Exactly solvable pieces for the spin-1/2 Heisenberg model on the square-hexagon-dodecagon lattice with centred dodecagons, J = (1, 1/3, 1, 1)

Spins 1/2 sit on the infinite square-hexagon-dodecagon lattice with centred dodecagons. Its 2D cell has 13 sites (A, B1 to B12), and B9(1,−1) is B9 shifted by (1,−1) cells. Each cell's 30 bonds form four symmetry classes:
class 1, J₁ = 1: B1–B3, B2–B9(1,−1), B4–B5, B6–B8(1,−1), B7–B12(0,−1), B10–B11(0,−1) (making dimers)
class 2, J₂ = 1/3: B1–B5, B2–B6, B3–B4, B7–B10, B8–B9, B11–B12 (making dimers)
class 3, J₃ = 1: B1–B2, B3–B7(1,0), B4–B8(1,0), B5–B11, B6–B10, B9–B12 (making dimers)
class 4, J₄ = 1: A–B1, A–B2, A–B3(−1,0), A–B4(−1,0), A–B5, A–B6, A–B7, A–B8, A–B9, A–B10, A–B11, A–B12 (spokes, making twelve-arm stars)
H = Σ J Sᵢ·Sⱼ counts each bond once, with ħ = 1. Bound the ground-state energy per site, e.

Decimal bounds are rounded outwards (lower ones down, upper ones up). Gaps and percentages come from the printed numbers.

Let cₖ be the mean of ⟨S·S⟩ over class k. The classes have 6/13, 6/13, 6/13 and 12/13 bonds per site, so e = (6/13)c₁ + (2/13)c₂ + (6/13)c₃ + (12/13)c₄. An operator inequality on a small piece, averaged over its symmetry copies, constrains c₁, c₂, c₃ and c₄ in any state. Minimizing e under such constraints gives a lower bound. A piece's sites are numbered as listed, and a sum of spins shares its letter with its quantum number.

Single bonds allow −3/4 ≤ c₁, c₂, c₃, c₄ ≤ 1/4, so e ≥ −3/2, with the optimum c = (−3/4, −3/4, −3/4, −3/4).

Stars.
(a) On the three-arm star {B1, A, B2, B3}, K = S₂+S₃+S₄ and T = S₁+K give S₁·K = (1/2)T(T+1) − (1/2)K(K+1) − 3/8, with minimum −5/4 at (K, T) = (3/2, 1) (next −3/4 at (1/2, 0), then 1/4 at (1/2, 1)). Its bonds 1–4 (class 1), 1–3 (class 3) and 1–2 (class 4) give c₁ + c₃ + c₄ ≥ −5/4, which the last optimum's −9/4 violates.
(b) On the four-arm star {B1, A, B2, B3, B5}, K = S₂+S₃+S₄+S₅ and T = S₁+K give S₁·K = (1/2)T(T+1) − (1/2)K(K+1) − 3/8, with minimum −3/2 at (K, T) = (2, 3/2) (next −1 at (1, 1/2), then 0 at (0, 1/2)). Its bonds 1–4 (class 1), 1–5 (class 2), 1–3 (class 3) and 1–2 (class 4) give c₁ + c₂ + c₃ + c₄ ≥ −3/2, which the last optimum's −3 violates.
(c) On the twelve-arm star {A, B1, B2, B5, B6, B7, B8, B9, B10, B11, B12, B3(−1,0), B4(−1,0)}, K = S₂+…+S₁₃ and T = S₁+K give S₁·K = (1/2)T(T+1) − (1/2)K(K+1) − 3/8, with minimum −7/2 at (K, T) = (6, 11/2) (next −3 at (5, 9/2), then −5/2 at (4, 7/2)). Its twelve bonds of class 4 give 12c₄ ≥ −7/2, which the last optimum's −9 violates.
By (a), (b) and (c), e = (4/13)(c₁ + c₃ + c₄) + (2/13)(c₁ + c₂ + c₃ + c₄) + (1/26)(12c₄) ≥ −5/13 − 3/13 − 7/52 = −3/4, now at c = (−17/24, −1/4, −1/4, −7/24).

Simplices.
(d) On the triangle {A, B1, B5}, T = S₁+S₂+S₃ gives S₁·S₂ + S₁·S₃ + S₂·S₃ = (1/2)T(T+1) − 9/8, with minimum −3/4 at T = 1/2 (next 3/4 at 3/2). Its bonds 2–3 (class 2) and 1–2, 1–3 (class 4) give c₂ + 2c₄ ≥ −3/4, which the last optimum's −5/6 violates.
(e) The triangle {A, B1, B2} has the levels of (d). Its bonds 2–3 (class 3) and 1–2, 1–3 (class 4) give c₃ + 2c₄ ≥ −3/4, which the last optimum's −5/6 violates.
The new optimum also rests on a piece of an earlier kind.
(f) On the two-arm star {B1, A, B3}, K = S₂+S₃ and T = S₁+K give S₁·K = (1/2)T(T+1) − (1/2)K(K+1) − 3/8, with minimum −1 at (K, T) = (1, 1/2) (next 0 at (0, 1/2), then 1/2 at (1, 3/2)). Its bonds 1–3 (class 1) and 1–2 (class 4) give c₁ + c₄ ≥ −1, which the last optimum's −1 just meets.
By (f), (a), (d) and (e), e = (1/13)(c₁ + c₄) + (5/13)(c₁ + c₃ + c₄) + (2/13)(c₂ + 2c₄) + (1/13)(c₃ + 2c₄) ≥ −1/13 − 25/52 − 3/26 − 3/52 = −19/26, now at c = (−3/4, −1/4, −1/4, −1/4).

Complete multipartite pieces gain nothing, as c = (−3/4, −1/4, −1/4, −1/4) still satisfies both inequalities kept for these pieces: c₂ + c₃ + 2c₄ ≥ −2, from equal weights on the square {A, B1, B2, B5} (opposite corners first); and 2c₁ + 2c₂ ≥ −2, from equal weights on the square {B1, B4, B3, B5} (opposite corners first).

Pieces with weighted inner bonds.
(g) On the tailed triangle {B1, B3, A, B2}, K = S₃+S₄, L = S₂+K and T = S₁+L give 2S₁·L + S₃·S₄ = T(T+1) − L(L+1) + (1/2)K(K+1) − 3/2, with minimum −9/4 at (K, L, T) = (0, 1/2, 0) and (1, 3/2, 1) (next −5/4 at (1, 1/2, 0)). Its bonds 1–2 (class 1), 1–4 (class 3) and 1–3, 3–4 (class 4), counted with their weights, give 2c₁ + 2c₃ + 3c₄ ≥ −9/4, which the last optimum's −11/4 violates.
(h) On the bow tie {A, B1, B5, B2, B6}, K = S₂+S₃, L = S₄+S₅, M = K+L and T = S₁+M give 2S₁·M + S₄·S₅ + S₂·S₃ = T(T+1) − M(M+1) + (1/2)L(L+1) + (1/2)K(K+1) − 9/4, with minimum −5/2 at (K, L, M, T) = (0, 1, 1, 1/2) and (1, 1, 2, 3/2) (next −3/2 at (0, 0, 0, 1/2) and (1, 1, 1, 1/2)), up to swapping like groups of sites. Its bonds 2–3, 4–5 (class 2) and 1–2, 1–3, 1–4, 1–5 (class 4), counted with their weights, give 2c₂ + 8c₄ ≥ −5/2, which the last optimum's −5/2 just meets.
(i) On the 5-site piece {B1, B3, A, B2, B5}, K = S₄+S₅, L = S₃+K, M = S₂+L and T = S₁+M give 3S₁·M + S₃·K = (3/2)T(T+1) − (3/2)M(M+1) + (1/2)L(L+1) − (1/2)K(K+1) − 3/2, with minimum −4 at (K, L, M, T) = (1, 1/2, 1, 1/2) and (1, 3/2, 2, 3/2) (next −3 at (0, 1/2, 1, 1/2)). Its bonds 1–2 (class 1), 1–5 (class 2), 1–4 (class 3) and 1–3, 3–4, 3–5 (class 4), counted with their weights, give 3c₁ + 3c₂ + 3c₃ + 5c₄ ≥ −4, which the last optimum's −5 violates.
By (g), (h) and (i), e = (54/299)(2c₁ + 2c₃ + 3c₄) + (8/299)(2c₂ + 8c₄) + (10/299)(3c₁ + 3c₂ + 3c₃ + 5c₄) ≥ −243/598 − 20/299 − 40/299 = −363/598, now at c = (−51/92, −15/92, −15/92, −25/92).

Trial states give upper bounds.
Point the spins in a plane, with A at 0°, B1 at 260°, B2 at 105°, B3 at 105°, B4 at 260°, B5 at 105°, B6 at 260°, B7 at 260°, B8 at 105°, B9 at 260°, B10 at 105°, B11 at 260°, B12 at 105° in every cell. Then c₁ = (1/4)cos 155°, c₂ = (1/4)cos 155°, c₃ = (1/4)cos 155° and c₄ = (1/8)cos 100° + (1/8)cos 105°, so e ≤ −0.2939.
Put B2, B3, B5, B8, B10 and B12 down and A, B1, B4, B6, B7, B9 and B11 up in every cell. Then 6 of 6, 6 of 6, 6 of 6 and 6 of 12 bonds are antiparallel, so c = (−1/4, −1/4, −1/4, 0) and e ≤ −7/26 < −0.2692.
On each antiparallel bond of class 1, 3 or 4, with i up and j down, now apply exp(−2iθ SˣᵢSʸⱼ), and write s = sin θ, u = cos θ. These gates commute, and a partner of spin S shortens a site's mean spin by u^(2S). Summing 2S over a site's partners gives m = 6 (A), 2 (B1, B4, B6, B7, B9, B11) and 3 (B2, B3, B5, B8, B10, B12). With g = uᵐ⁻¹, a gated bond's ⟨S·S⟩ is multiplied by gᵢgⱼ + s(gᵢ + gⱼ), and any other's by u^(2S) for each partner that its ends don't share:
  c₁ = −(1/4)u³ − (1/4)su − (1/4)su²
  c₂ = −(1/4)u⁵
  c₃ = −(1/4)u³ − (1/4)su − (1/4)su²
  c₄ = (1/8)u⁶ − (1/8)u⁷ − (1/8)su² − (1/8)su⁵
At s = 0.41, c ≈ (−0.3684, −0.1578, −0.3684, −0.0687) and e ≤ −0.4277.
Or isolate the bonds {A, B7}, {B4, B8(1,0)}, {B5, B11}, {B6, B10} and {B9, B12} and the two-arm star {B1, B2, B3}, repeated in every cell. Rotation-averaged ground states make all other bonds vanish. On {B1, B2, B3}, the levels are those of (f). So e ≤ (−5 × 3/4 − 1)/13 = −19/52 < −0.3653.

Each row keeps the pieces above it, except in the last column. Gaps run from the exact fractions above to the −0.4277 of the gated state, relative to its magnitude.
pieces added | inequalities kept for these pieces (the strongest for each left side) | e ≥ | gap | e ≥ from these and single bonds
single bonds | 8 | −1.5000 | 251% | −1.5000
stars | 12 | −0.7500 | 75% | −0.7500
simplices | 2 | −0.7308 | 71% | −0.8077
complete multipartite pieces | 2 | −0.7308 | 71% | −1.3462
pieces with weighted inner bonds | 34 | −0.6071 | 42% | −0.6071
The last column also rests on:
  for simplices, e = (6/13)c₁ + (2/13)c₃ + (2/13)(c₂ + 2c₄) + (4/13)(c₃ + 2c₄) ≥ −9/26 − 3/26 − 3/26 − 3/13 = −21/26
  for complete multipartite pieces, e = (6/13)c₁ + (4/13)c₃ + (8/13)c₄ + (2/13)(c₂ + c₃ + 2c₄) ≥ −9/26 − 3/13 − 6/13 − 4/13 = −35/26
Of the inequalities kept in all rows together, 39 aren't printed above, as no bound in the table needs them.

So −0.6071 ≤ e ≤ −0.4277. The gated state leaves slack 0.5703 in (g), 1.6348 in (h) and 0.9727 in (i). Multiplied by 54/299, 8/299 and 10/299, that is 57%, 24% and 18% of the gap of 0.1794 (99% in all, owing to rounding). With e ≤ −0.4277, single bonds and the lettered inequalities force c₁ ≤ 0.036; c₂ ≥ −0.638; c₄ ≥ −0.292.

Varying J₄ alone also uses:
  c₁ + c₃ ≥ −1, from equal weights on the two-arm star {B1, B2, B3}
  c₁ + c₂ + c₃ ≥ −5/4, from equal weights on the three-arm star {B1, B2, B3, B5}
The bound is then a broken line:
J₄ | optimal c | e ≥
0 to 5/18 | (−3/4, −1/4, −1/4, −1/20) | −1/2 − (3/65)J₄
5/18 to 7/9 | (−3/4, −7/36, −1/4, −1/12) | −115/234 − (1/13)J₄
7/9 to 17/12 | (−51/92, −15/92, −15/92, −25/92) | −213/598 − (75/299)J₄
17/12 to 2 | (−29/48, −1/12, −1/12, −7/24) | −103/312 − (7/26)J₄